Lower bounds from spin-reflection positivity for a C₁₂H₁₀ hydrocarbon with one square and one hexagon in the Hubbard model

The molecule is C₁₂H₁₀, with the SMILES C=CC=C1C2=C(C=C2)C=CC1=C. Its 12 carbons, numbered in that order, have one π orbital each, and the 13 bonds are 1–2–…–8, 9–10–11–12, 4–11, 5–8 and 6–9. The Hamiltonian is H = −t Σ hᵢⱼ + U Σ nᵢ↑nᵢ↓, where hᵢⱼ = Σσ (c†ᵢσ cⱼσ + h.c.) hops along a bond. Here t = 1 and U = 2, so energies are in units of t.

E(M) is the lowest energy of this finite lattice model with 12 π electrons and Sᶻ = M, that is, with total spin at least M. We certify these energies and the spin gap.

Bounds are rounded outwards (lower ones down, upper ones up), unless marked ≈. Differences and percentages come from the printed numbers, and errors marked < are rounded up.

Atoms 1, 3, 5, 7, 9 and 11 form one sublattice, against six in the other, and we start from half the difference, M = 0. Exchange particles and holes for the down spins, with a sign on one sublattice. A state becomes a 924×924 matrix W, indexed by the occupations a of six up electrons and b of six down holes. H acts as L(W) = TW + WT + D∘W, where T is the spinless hopping, ∘ multiplies entries, and D(a, b) = 12 − 2a·b. The cross term is minus a Gram matrix.

Replacing a Hermitian W by |W| can't raise that term and changes no other, so some lowest state has W₀ ⪰ 0 (Lieb). If W ≻ 0 and L(W) ⪰ eW, then E(0) tr(W₀W) = tr(W₀L(W)) ≥ e tr(W₀W). This matrix form of Barta's bound needs only 924×924 factorizations for 853,776 amplitudes. The Hückel levels are ±2.448, ±1.788, ±1.519, ±1.095, ±0.549 and 0 (twice). W = 1 has L(W) = 2T, so the lowest six give e ≈ 2×(−7.399) = −14.798. The best determinant found gives −9.37909 and a converged Lanczos vector −10.03517. Errors below are measured from the latter, as shares of the correlation energy between the two, 0.65608.

The matrix exp(−βT) is a projected spin-density-wave state, and multiplying its entries by exp(−gD), a Gutzwiller factor, keeps it positive. With tr W² = 1 and δ = 10⁻⁷ added to the diagonal, the largest e and the Rayleigh quotient bracket E(0) (a dash is below −100):

β | g = 0 | g = 0.05 | g = 0.1 | g = 0.2 | g = 0.3
0.3 | [−11.9, −6.4] | [−12.1, −6.0] | [−12.3, −5.6] | [−12.6, −4.8] | [−12.9, −4.1]
0.5 | [−11.00, −8.3] | [−11.2, −8.1] | [−11.4, −7.7] | [−11.8, −7.0] | [−12.1, −6.1]
0.7 | [−27, −9.18] | [−11.5, −9.09] | [−10.79, −8.9] | [−11.2, −8.3] | [−11.6, −7.5]
1.5 | [–, −9.43] | [−45, −9.70] | [−19.7, −9.85] | [−10.74, −9.84] | [−10.87, −9.43]
3 | [–, −9.19] | [−61, −9.54] | [−32, −9.78] | [−23, −9.938] | [−18.3, −9.69]
10 | [–, −9.05] | [–, −9.41] | [−93, −9.66] | [−71, −9.85] | [−66, −9.65]

The best lower bound here, at β = 1.5 and g = 0.2, errs by 107%, and the best upper bound, at β = 3 and g = 0.2, by 15%. The latter state's own lower bound is worse than that of W = 1. Lanczos vectors grown from W = 1 needn't be positive, so δ is tuned for their lower bounds.

steps | least eigenvalue of W | δ | E(0) ≥ | error | E(0) ≤ | error
4 | −0.03 | 0.1 | −12.29 | 344% | −8.123 | 291%
8 | −0.008 | 0.03 | −10.81 | 118% | −9.843 | 29%
12 | −0.004 | 0.1 | −11.73 | 258% | −10.010 | 3.8%
16 | −9×10⁻⁴ | 0.003 | −10.85 | 124% | −10.0319 | 0.50%
24 | −6×10⁻⁵ | 3×10⁻⁴ | −10.21 | 27% | −10.03514 | 0.0046%
32 | −10⁻⁶ | 10⁻⁴ | −10.062 | 4.1% | −10.03517 | <0.002%

After 94 Lanczos steps, W's eigenvalues begin 0.653, 0.602, 0.199, 0.153 and 0.134. With δ = 10⁻⁹ it proves −10.03518 ≤ E(0) ≤ −10.03517, in 10 s. Other sectors go the same way.

M | size of W | free electrons | E(M) ≥ | E(M) ≤ | E(M) − E(M − 1)
0 | 924 | −14.798 | −10.0352 | −10.0351 | –
1 | 792 | −14.798 | −9.9543 | −9.9542 | [0.0808, 0.0810]
2 | 495 | −13.700 | −9.2838 | −9.2837 | [0.6704, 0.6706]
3 | 220 | −11.510 | −7.7619 | −7.7618 | [1.5218, 1.5220]
4 | 66 | −8.472 | −5.7630 | −5.7629 | [1.9988, 1.9990]
5 | 12 | −4.896 | −3.3266 | −3.3265 | [2.4363, 2.4365]
6 | 1 | 0.000 | 0.0000 | 0.0000 | [3.3265, 3.3266]

So the ground state is a singlet, and the lowest state of higher spin is 0.0808 to 0.0810 above it, against 0.000 for free electrons.